Bounding an observable with 2-RDM conditions: 8 electrons in 6 orbitals of the molecule N[SeH3]

The molecule H₅NSe (SMILES N[SeH3]). Bond lengths in Å: N–Se 1.81; Se–H6, Se–H7 1.63. We keep 8 electrons in 6 delocalized RHF/def2-SVP orbitals, named by their main parts, and freeze the other 38. Filled in the mean field: 1 = σ(N–Se), 2 = σ(Se–H6) − σ(Se–H7), 3 = sp(N), 4 = σ(N–Se) − σ(Se–H6) − σ(Se–H7). Empty: 5 = σ*(N–Se), 6 = σ*(H6–Se–H7).

H = Σ h_pq E_pq + ½ Σ (pq|rs)(E_pq E_rs − δ_qr E_ps), where E_pq = a_p†a_q + b_p†b_q, and a and b annihilate up and down electrons. Our bounds are for this finite model, defined by these rounded integrals, with h_pq = h_qp, (pq|rs) = (qp|rs) = (rs|pq) and all others zero. Repulsion integrals under 15 were replaced by their mean field. All energies are in millihartree.
h11 = −3671, h22 = −2717, h33 = −3046, h44 = −2498, h55 = −2655, h66 = −2090, h13 = −87, h14 = −244, h15 = −154, h26 = 155, h34 = 89, h35 = −48, h45 = −265
(11|11) = 615, (11|22) = 334, (11|33) = 484, (11|44) = 340, (11|55) = 498, (11|66) = 320, (22|22) = 410, (22|33) = 251, (22|44) = 362, (22|55) = 327, (22|66) = 400, (33|33) = 614, (33|44) = 286, (33|55) = 422, (33|66) = 243, (44|44) = 355, (44|55) = 322, (44|66) = 363, (55|55) = 456, (55|66) = 323, (66|66) = 417
(12|12) = 28, (13|13) = 55, (14|14) = 45, (15|15) = 103, (24|24) = 137, (25|25) = 18, (26|26) = 80, (34|34) = 24, (35|35) = 29, (45|45) = 43, (46|46) = 86, (56|56) = 30
(11|13) = 20, (11|14) = 93, (11|15) = 58, (11|26) = −45, (11|34) = −31, (11|35) = 23, (11|45) = 77, (22|13) = −24, (22|14) = −24, (22|15) = −36, (22|34) = 28, (22|35) = 18, (22|45) = −21, (33|13) = 75, (33|14) = 74, (33|15) = 102, (33|26) = −17, (33|34) = −62, (33|35) = −22, (33|45) = 85, (44|26) = 29, (44|34) = 15, (55|14) = 64, (55|15) = 38, (55|26) = −45, (55|34) = −26, (55|45) = 59, (66|13) = −25, (66|14) = −24, (66|15) = −35, (66|34) = 29, (66|35) = 16, (66|45) = −30
(12|23) = −16, (12|24) = −50, (12|46) = −27, (12|56) = 25, (13|15) = 34, (14|15) = 41, (14|26) = −15, (14|34) = −23, (14|45) = 36, (15|26) = 26, (15|34) = −20, (15|35) = −19, (15|45) = 41, (16|46) = −16, (23|24) = 35, (23|46) = 22, (23|56) = −16, (24|25) = −24, (24|36) = 18, (24|46) = 88, (24|56) = −53, (25|46) = −27, (26|35) = −16, (26|45) = −24, (34|45) = −24, (36|46) = 19, (46|56) = −38

We want two-sided bounds on A = s2, the probability that orbital 2 is singly occupied, in the lowest singlet. Which conditions matter for it? The variational 2-RDM (two-electron reduced density matrix) lower bound, or bootstrap, is a semidefinite program. Its unknowns are the one- and two-body moments (expectation values), and it minimizes ⟨H⟩ under conditions that the true state meets. The moments that it finds, the minimizer, need not be those of any state. They can be taken real, and averaged over spin rotations and the changes of orbitals' signs that leave H unchanged. We start with the sum rules ⟨N⟩ = 8, ⟨E_pq N⟩ = 8⟨E_pq⟩ and ⟨S²⟩ = 0, and with ⟨O†O⟩ ≥ 0 for every O that removes two electrons (the P condition), adds two (Q) or moves one (G). To bound A, we minimize ⟨A⟩ or ⟨−A⟩ instead, with the ceiling ⟨H⟩ ≤ −14250.23, which is just above the energy of CISD (up to two electrons moved from 222200). We build several such CI states with the help of the exact eigenvector, and pick one with a small error. At each step we try further conditions, going on to larger ones, up to a limit, if none gains much. We shortlist them by their results, and from that list keep the cheapest that narrows the range at least three quarters as much as the best. Tables also give the gain in the energy bound.

For orbital 1, say, α1 = a1†a1, β1 = b1†b1, α1′ = 1 − α1, n1 = E11, m1 = 2 − n1, S1 is its spin, and z1 and s1 project on zero and single occupation. A configuration lists the number of electrons in each orbital. We compare with a trial state, here the lowest singlet eigenvector, at −14250.705. Its main configurations, with their weights rounded down, are 222200 97.4%, 222002 0.64%, 022220 0.35%, 212111 0.31%, 122120 0.29%, 202202 0.25%. Numbers are computed in floating point unless they are called proved. Proved bounds are rounded outwards. Unproved energies and gains can be off by 1 in their last digit, as we round them so that they add up. Working uses the printed numbers, an expectation value given without working uses the unrounded moments, and a 0 may be a small number rounded.

The trial state has ⟨A⟩ = 0.00503. Adding λA to H, made Hermitian, would change its energy by λ⟨A⟩ − ½χλ² to second order, with χ = 0.00848 per hartree. So actual states with a small extra energy g can shift ⟨A⟩ by about √(2χg). P, Q and G bound the energy by −14252.367, which is g = 2.137 below the ceiling, and that suggests a range of ±0.00602. Diagonalizing H + λA for all λ shows that actual singlet states within that g shift it by −0.00420 and +0.00792 at most.

Step 1. The range is 0.00000 to 0.01710, a width of 0.01710. We always look at the end that is further from the trial state's value. Here that is the upper end, the minimizer of ⟨−A⟩. We show a few of the moments, rounded, in units of 10⁻⁴. We mostly pick ones that differ a lot from the trial state's, or that A or a test below depends on.
moment | meaning | trial state | minimizer
s2 | orbital 2 singly occupied | 50 | 171
m2m4 | holes in orbital 2 times holes in orbital 4 | 33 | 223
m4n6 | holes in orbital 4 times electrons in σ*(H6–Se–H7) | 316 | 490
n5n6 | electrons in σ*(N–Se) times electrons in σ*(H6–Se–H7) | 54 | 353
S2·S5 | spin correlation of orbital 2 and σ*(N–Se) | −3 | −77
E62 | an electron from orbital 2 to σ*(H6–Se–H7) | −201 | −387
E52E64 | electrons from orbital 2 to σ*(N–Se) and from orbital 4 to σ*(H6–Se–H7) | 610 | 1051
Against the trial state, the minimizer changes the terms of H that move no electrons by +11.86. Among the others, it saves most on moving two electrons from orbitals 2 and 4 to σ*(N–Se) and σ*(H6–Se–H7) (−3.29), then a pair from orbital 4 to σ*(H6–Se–H7) (−2.08), then two electrons from σ(N–Se) and orbital 2 to σ*(N–Se) and σ*(H6–Se–H7) (−1.50).
With K = n5 + n6 electrons excited, ⟨K(K − 1)⟩/⟨K⟩ would be 1 for double excitations alone. It is 1.02 in the trial state and 1.66 in the minimizer, whose excitations come in larger bunches.

In the first two steps we search separately for broken equations ⟨[H, E_pq]⟩ = 0, and may reserve a numbered test for one of them, even if other kinds of test promise more. To find the other numbered tests, we scan thousands of simple inequalities at the minimizer, and pick a few that it breaks, favouring short ones with a large estimated gain.

(1) An eigenstate's energy doesn't change to first order when orbital 2 is rotated into σ*(H6–Se–H7), so ⟨[H, E62]⟩ = 0. We write out the commutator's largest terms, with the moments as plain numbers, and add the others last.
⟨[H, E62]⟩ = ⟨814 E62 − 88 E64² − 90 n5 + 2 − 40 E63E64 + 45 n5n6 − 14 E52E64 + …⟩ = 814(−0.0387) − 88(−0.1842) − 90(0.039) + 2 − 40(−0.0463) + 45(0.0353) − 14(0.1051) + 1.26 ≈ −13.57, which is impossible.

(2) An orbital that is empty or doubly occupied acts as a spin ½ (Anderson's pseudospin), which adding a pair flips. W = ¼[(n2 − 1)(n4 − 1) + (E24² + E42²)] is a product of the pseudospins of orbitals 2 and 4. It is ¼ or −¾ if neither is singly occupied, and otherwise 0. So W ≤ ¼(1 − s2).
⟨¼(1 − s2) − W⟩ = ⟨¼ m4 + ½ z2 − ¼ m2m4 − ½ E42²⟩ = ¼(321) + ½(27) − ¼(223) − ½(100) = −12, which is impossible. The trial state gives 21.9.

Erdahl's T1 condition is ⟨O†O + OO†⟩ ≥ 0 for any sum O of products of three annihilators. The three-body terms cancel.
(3) This tests the amplitude for moving a pair from orbital 2 to orbital 4 with the T1 operators u = a4b4a6, v = a2b2a6 and w = a5b5a6, writing (u,v) for ⟨u†v + vu†⟩.
(u,u) = ⟨α4β4α6 + α4′β4′α6′⟩ = ⟨α6 + α4′β4′ − α4′α6 − β4′α6⟩ = 172 + 131 − 124 − 120 = 59
(v,v) = ⟨α2β2α6 + α2′β2′α6′⟩ = ⟨α6 + α2′β2′ − α2′α6 − β2′α6⟩ = 172 + 27 − 92 − 74 = 33
(w,w) = ⟨α5β5α6 + α5′β5′α6′⟩ = ⟨1 − α5 − β5 − α6 + α5β5 + α5α6 + β5α6⟩ = 10000 − 195 − 195 − 172 + 121 + 85 + 91 = 9735
(u,v) = ⟨a4†b4†b2a2⟩ = 50
(u,w) = ⟨a5†b5†b4a4⟩ = −623
(v,w) = ⟨a5†b5†b2a2⟩ = −55
For O = 19u − 16v + w, (O,O) = 361(59) + 256(33) + 9735 − 608(50) + 38(−623) − 32(−55) = −12832, which is impossible. The trial state gives 7825.

T2 is like T1, but for products of a creator followed by two annihilators. T2′ extends T2 by letting each of its two squares add its own single annihilators, on any of the same orbitals, to O. Three sets in braces give the orbitals for each of O's three factors. Doublet or quartet limits O to that spin. The Brillouin conditions are ⟨[H, E_pq]⟩ = 0, which holds in any eigenstate.
A condition's cost is its number of Lagrange multipliers: one for an equation or inequality, and r(r + 1)/2 for each spin block with r rows, which makes 2034 for P, Q and G.
To search for good orbitals for a type of condition, we estimate the gains of many choices for the end that we look at, solve with up to three of the most promising, and list the best for that end. Other candidates may just take the orbitals of a numbered test. In all we solve with 12 conditions, and list 8.
condition | cost | energy gain | least ⟨A⟩ | greatest ⟨A⟩ | width
(3) alone | 1 | 0.012 | 0.00000 | 0.01650 | 0.01650
(2) alone | 1 | 0.000 | 0.00000 | 0.01682 | 0.01682
(1) alone | 1 | 0.000 | 0.00004 | 0.01690 | 0.01686
Brillouin conditions | 15 | 0.000 | 0.00007 | 0.01690 | 0.01683
(2) for every choice of orbitals | 30 | 0.000 | 0.00000 | 0.01682 | 0.01682
T2′ on {2,4}†{4}{5,6} | 146 | 0.000 | 0.00000 | 0.01679 | 0.01679
doublet T1 on {4,6}{2,4,5}{2,5,6} | 171 | 0.303 | 0.00000 | 0.01470 | 0.01470
T2 on {2,4}†{2,4}{5,6} | 172 | 0.026 | 0.00001 | 0.01641 | 0.01640
The Brillouin conditions close 0% of the energy gap, and 2% of the range. We keep doublet T1 on {4,6}{2,4,5}{2,5,6}.

Step 2. We look at the upper end, the minimizer of ⟨−A⟩. The unit is now 10⁻⁵.
moment | meaning | trial state | minimizer
s2 | orbital 2 singly occupied | 503 | 1470
n5n6 | electrons in σ*(N–Se) times electrons in σ*(H6–Se–H7) | 538 | 2659
S2·S5 | spin correlation of orbital 2 and σ*(N–Se) | −28 | −373
E12E65 | electrons from orbital 2 to σ(N–Se) and from σ*(N–Se) to σ*(H6–Se–H7) | 111 | 633
E52E64 | electrons from orbital 2 to σ*(N–Se) and from orbital 4 to σ*(H6–Se–H7) | 6095 | 9694
⟨K(K − 1)⟩/⟨K⟩ is 1.41, against 1.02 in the trial state.

(4) This tests the amplitude for moving two electrons from orbital 2 and σ*(N–Se) to σ(N–Se) and σ*(H6–Se–H7) with the T2 operators u = b1†a1a5, v = b1†a4a5 and w = b2†a1a6.
(u,u) = ⟨α1β1′α5 + α1′β1α5′⟩ = ⟨α1′ − α1′β1′ − α1′α5 + β1′α5⟩ = 693 − 395 − 682 + 584 = 200
(v,v) = ⟨β1′α4α5 + β1α4′α5′⟩ = ⟨α4′ − β1′α4′ + β1′α5 − α4′α5⟩ = 1605 − 254 + 584 − 846 = 1089
(w,w) = ⟨α1β2′α6 + α1′β2α6′⟩ = ⟨α1′ − α1′β2′ − α1′α6 + β2′α6⟩ = 693 − 74 − 246 + 546 = 919
(u,v) = ⟨−a4†a1 + a4†a1β1′ + a4†a1α5⟩ = −(−265) + (−245) + (−346) = −326
(u,w) = ⟨−a6†b1†b2a5⟩ = −342
(v,w) = 0
For O = 3u + v + w, (O,O) = 9(200) + 1089 + 919 + 6(−326) + 6(−342) + 2(0) = −200, which is impossible. The trial state gives 964.

Braces limit O to some orbitals. We can ask that a few orbitals have a positive reduced density matrix, with only the electron numbers and spins that the other orbitals can complete. Its higher moments are new unknowns, shared with any other condition on those orbitals.
We solve with 18 conditions, and list 9.
condition | cost | energy gain | least ⟨A⟩ | greatest ⟨A⟩ | width
(4) alone | 1 | 0.000 | 0.00000 | 0.01466 | 0.01466
Brillouin conditions | 15 | 0.006 | 0.00013 | 0.01447 | 0.01434
density matrix of {1,2} | 15 | 0.000 | 0.00000 | 0.01470 | 0.01470
T1 on {1,2,3} | 37 | 0.000 | 0.00000 | 0.01470 | 0.01470
T2 on {1,2}†{1,4}{5,6} | 172 | 0.000 | 0.00000 | 0.01465 | 0.01465
density matrices of {1,4,6} and {3,4,6} | 182 | 0.119 | 0.00000 | 0.01379 | 0.01379
T1 on {1,3,4,5} | 220 | 0.009 | 0.00000 | 0.01453 | 0.01453
density matrix of {2,4,5,6} | 507 | 0.782 | 0.00148 | 0.01108 | 0.00960
T2′ on {2,5}†{2,5}{3,4,6} | 673 | 0.049 | 0.00055 | 0.01435 | 0.01380
We keep the density matrix of {2,4,5,6}.

Step 3. We look at the upper end, the minimizer of ⟨−A⟩. The unit is now 10⁻⁴.
moment | meaning | trial state | minimizer
m2 | holes in orbital 2 | 106 | 168
n6 | electrons in σ*(H6–Se–H7) | 254 | 332
s2 | orbital 2 singly occupied | 50 | 111
E52E64 | electrons from orbital 2 to σ*(N–Se) and from orbital 4 to σ*(H6–Se–H7) | 610 | 906
E61E52 | electrons from σ(N–Se) to σ*(H6–Se–H7) and from orbital 2 to σ*(N–Se) | 364 | 681

We solve with 27 conditions, and list 10. From a long list like this one we also drop some at random, but never the best of all for that end.
condition | cost | energy gain | least ⟨A⟩ | greatest ⟨A⟩ | width
Brillouin conditions | 15 | 0.008 | 0.00163 | 0.01081 | 0.00918
quartet T2 on {1,3}†{2,4,5,6}{3,4,5,6} | 210 | 0.000 | 0.00148 | 0.01107 | 0.00959
T2 on {1,3,4,5}†{2}{3,4,5} | 378 | 0.004 | 0.00148 | 0.01106 | 0.00958
T2′ on {3,4,6} | 606 | 0.015 | 0.00149 | 0.01107 | 0.00958
quartet T2 on {1,3,4,5}†{1,4,5,6}{2,4,5,6} | 820 | 0.015 | 0.00153 | 0.01090 | 0.00937
T2 on {1,3,5}†{2,6}{1,4,5} | 837 | 0.006 | 0.00151 | 0.01098 | 0.00947
T1 on {1,2,3,4,5} | 875 | 0.046 | 0.00149 | 0.01068 | 0.00919
T2′ on {1,2,3,4}†{5,6}{1,3,4} | 2130 | 0.043 | 0.00153 | 0.01092 | 0.00939
T2 on {1,3,4,6} | 2380 | 0.055 | 0.00157 | 0.01093 | 0.00936
all of T1 | 2695 | 0.319 | 0.00211 | 0.00966 | 0.00755
We keep all of T1.

Step 4. We look at the upper end, the minimizer of ⟨−A⟩.
moment | meaning | trial state | minimizer
m2 | holes in orbital 2 | 106 | 155
n6 | electrons in σ*(H6–Se–H7) | 254 | 311
s2 | orbital 2 singly occupied | 50 | 97
E52E64 | electrons from orbital 2 to σ*(N–Se) and from orbital 4 to σ*(H6–Se–H7) | 610 | 837
E61E52 | electrons from σ(N–Se) to σ*(H6–Se–H7) and from orbital 2 to σ*(N–Se) | 364 | 598

A triangle inequality says that the probabilities of an occupation pattern on three spin orbitals and of its opposite have a nonnegative sum. The stability condition is ⟨[O†, [H, O]]⟩ ≥ 0 for every combination O of the E_pq, which keeps N and S and so can't lower the energy.
We solve with 24 conditions, and list 10.
condition | cost | energy gain | least ⟨A⟩ | greatest ⟨A⟩ | width
Brillouin conditions | 15 | 0.001 | 0.00221 | 0.00951 | 0.00730
density matrix of {1,2,3} | 91 | 0.000 | 0.00211 | 0.00966 | 0.00755
quartet T2 on {1,3,4,6} | 300 | 0.000 | 0.00211 | 0.00965 | 0.00754
all triangle inequalities | 440 | 0.000 | 0.00211 | 0.00966 | 0.00755
stability condition | 666 | 0.000 | 0.00211 | 0.00966 | 0.00755
T1 on {1,2,3,4,5} | 875 | 0.000 | 0.00211 | 0.00966 | 0.00755
quartet T2 on {1,3,4,5,6}†{1,3,4,6}{2,3,4,6} | 1275 | 0.012 | 0.00214 | 0.00954 | 0.00740
quartet T2 on {1,3,4,5,6}†{1,3,4,5,6}{2,3,4,5,6} | 2850 | 0.118 | 0.00229 | 0.00901 | 0.00672
T2′ on {1,3,4,6} | 2928 | 0.001 | 0.00213 | 0.00965 | 0.00752
T2 on {1,2,4,5,6}†{4,5,6}{1,2,3,4} | 8210 | 0.065 | 0.00224 | 0.00928 | 0.00704
We keep quartet T2 on {1,3,4,5,6}†{1,3,4,5,6}{2,3,4,5,6}.

For comparison, we add whole conditions to P, Q and G in place of ours.
condition | cost | energy gap | width | width with the Brillouin conditions too
all of T1 | 2695 | 0.520 | 0.01044 | 0.01017
all of T2′ | 30201 | 0.008 | 0.00576 | 0.00556

For the conditions that we kept, the Lagrange multipliers write A and −A as constants plus terms with nonnegative expectation values (sum-of-squares certificates, too long to print). Rounding them and the trial state, checking in exact arithmetic and rounding the result outwards proves 0.00228 ≤ ⟨A⟩ ≤ 0.00901.